Weighted cluster bounds for the Kondo–Hubbard model on the diamond lattice at n = 3/4

Spin-½ electrons move on an infinite three-dimensional lattice with sites A and B in each cell. Each site i also has a localized spin ½, labelled i′. Each cell's bonds, with the far end's cell offset in brackets, are A–B, B–A(1,0,0), B–A(0,1,0), B–A(0,0,1). Each site has four bonds.

  H = −Σ_bonds t T_ij + Σ_sites [U d_i + J_K S_i·S_i′],

with T_ij = Σ_σ (c†_iσ c_jσ + h.c.), n_i = n_i↑ + n_i↓, d_i = n_i↑ n_i↓ and S_i the spin at i. Here t = 1, U = 8 and J_K = 4. There are n = 3/4 electrons per site, or 3/2 per cell, and e is the ground-state energy per site. How well do clusters of 2 to 6 sites, and stars, bound e from below?

Bounds are rounded outwards (lower ones down, upper ones up), and levels are rounded down unless marked “about”. Unless stated otherwise, gaps and percentages come from the printed numbers.

Single bonds. Sharing each site's terms equally among its bonds writes H as a sum of two-site operators h.
  4 per cell: h = −T_12 + (S_1·S_1′ + S_2·S_2′) + 2(d_1 + d_2). With N = 0 to 4 electrons the lowest levels are 0, −0.25 − 0.5√7 ≥ −1.5729, −1.8815, 1.75 − 0.5√7 ≥ 0.4271 and 4.
A bond holds N = 3/2 on average, and the cheapest mixture has N = 1 and 2, with weights 1/2 and 1/2, so e ≥ 2 × [1/2 × (−1.5729) + 1/2 × (−1.8815)] = −3.4544.

Stars. Give each site its own terms, with μ = −2, and half of each of its bonds. Its neighbours then enter through a single orbital 2, with hopping ½√(Σt²).
  Σt² = 4 × 1², so h = −T_12 + 4 S_1·S_1′ + 8 d_1 + 2 n_1, with lowest levels 0, −0.5 − 0.5√5 ≥ −1.6181, −1.4943, 5.5 − 0.5√173 ≥ −1.0765 and 12 for N = 0 to 4.
So e ≥ [2 × (−1.6181) − 2 × 1.5]/2 = −3.1181.

Upper bounds come from trial states. Uncorrelated sites, filled at random so as to minimize just the on-site terms, have energy −2.25. A Fermi sea among frozen local spins in a doubled cell (a net spin of 0.12 per site, densities that differ by up to 0.45 on equivalent sites) gives e ≤ −1.4310. Separate rods holding 5/8 of the bonds, in matrix-product states of bond dimension 120, give e ≤ −2.6307. A gap is the distance from a lower bound to −2.6307, relative to the energy −2.25 + 2.6307 = 0.3807 gained over the uncorrelated sites.

Anderson's clusters. Averaging a ground state over the lattice's symmetries keeps its energy and gives equivalent terms equal means. All sites are equivalent. So if a cluster operator h has the same total coefficient, for each type of term, as one cell of H − μ Σ n_i, then 2e − 1.5μ = ⟨h⟩, which is at least the lowest level λ of h over all sectors of particle number and Sᶻ. Each bound has its own best μ, and a cluster's means refer to a mixture of the lowest states of h with the right density. The table gives the lower bound on e when each total is shared equally, and when the shares are optimized. Sites are named by position, so B100 is site B of cell (1,0,0).
row | sites | shape | bonds | largest sector | equal weights | optimized | gap | seconds
(a) | A000 B000 A001 | path | 2 | 56 | −3.3123 | −3.2099 | 152% | <0.1
(b) | A000 B000 A001 A010 | star | 3 | 346 | −3.3127 | −3.0933 | 122% | 0.2
(c) | A000 B000 A001 A010 A100 | star | 4 | 2252 | −3.1986 | −2.9804 | 92% | 0.8
(d) | B000 A001 B001 A010 B010 A011 | 6-ring | 6 | 15184 | −3.0478 | −3.0478 | 110% | 20
With equal weights (b) loses to some smaller cluster. Optimized, (c) with 5 sites beats every equal-weight row.

Number the sites as listed, from 1. Row (a) has bonds 12 23. Its optimized weights, at μ = −0.99, round to
  h = −4(T_12 + T_23)/2 + 3.15(S_1·S_1′ + S_3·S_3′)/2 + 4.85 S_2·S_2′ + 9.34(d_1 + d_3)/2 + 6.66 d_2 + 0.58(n_1 + n_3)/2 + 1.4 n_2.
With 0, 1, 2, … electrons the lowest levels are about 0.00, −4.12, −4.935, −4.934, 0.99, 7.22, 19.96. The proved minimum gives e ≥ [−4.9350 − 0.99 × 1.5]/2 = −3.2100. A separate certificate, not shown, has less rounded coefficients, and its own minimum over all particle numbers gives −3.2099.

Row (b) has bonds 12 23 24. Its optimized weights, at μ = −1.83, round to
  h = −4(T_12 + T_23 + T_24)/3 + 2.94(S_1·S_1′ + S_3·S_3′ + S_4·S_4′)/3 + 5.06 S_2·S_2′ + 10.2(d_1 + d_3 + d_4)/3 + 5.8 d_2 + 1.77(n_1 + n_3 + n_4)/3 + 1.89 n_2.
The levels are about 0.00, −3.30, −3.393, −3.441, −3.03, 1.64, 6.30, 11.18, 23.32. The proved minimum gives e ≥ [−3.4415 − 1.83 × 1.5]/2 ≥ −3.0933.

Row (c) has bonds 12 23 24 25. In its certificate, at μ = −2.01, h is the sum over rows of the coefficient times the average of the operators.
operators | equal share | mean at equal shares (uncertified) | optimized coefficient, rounded
S_i·S_i′, total 8:
  S_1·S_1′, S_3·S_3′, S_4·S_4′, S_5·S_5′ | 4/5 | −0.58 | 3.23
  S_2·S_2′ | 1/5 | −0.17 | 4.77
d_i, total 16:
  d_1, d_3, d_4, d_5 | 4/5 | 0.005 | 11.42
  d_2 | 1/5 | 0.03 | 4.58
n_i, total 4.02:
  n_1, n_3, n_4, n_5 | 4/5 | 0.80 | 2.06
  n_2 | 1/5 | 0.56 | 1.96
The terms that leave no choice add −4(T_12 + T_23 + T_24 + T_25)/4.
The levels are about 0.00, −2.83, −2.89, −2.944, −2.946, −2.57, 1.37, 5.32, 9.26, 13.37, 24.04. The proved minimum gives e ≥ [−2.9463 − 2.01 × 1.5]/2 ≥ −2.9807. A separate certificate with less rounded coefficients gives −2.9804. Equal weights let ⟨S_2·S_2′⟩ exceed ⟨S_1·S_1′⟩ by 0.41, and the optimum brings both to about −0.54.

Reweighting (c) gains 0.2182, or 38% of its gap at equal weights. By the unrounded bounds of separate runs, reweighting only S_i·S_i′ gives 90% of that gain, only n_i gives 23% and only d_i gives 17%. Reweighting all but S_i·S_i′ gives 69%, all but n_i gives 97% and all but d_i gives over 99%.

The gap 0.3497 of (c) splits among the terms of H by the difference of their uncertified means:
term | coefficient per site | mean in the bound | in the best trial state | part of the gap
T_ij | −2 | 0.44359 | 0.24138 | 0.4044
S_i·S_i′ | 4 | −0.53558 | −0.54283 | −0.0290
d_i | 8 | 0.00614 | 0.00292 | −0.0258
These approximate parts add up to 0.3496.

Result: −2.9804 ≤ e ≤ −2.6307, a gap of 92%. The lower bound comes from the separate certificate for row (c).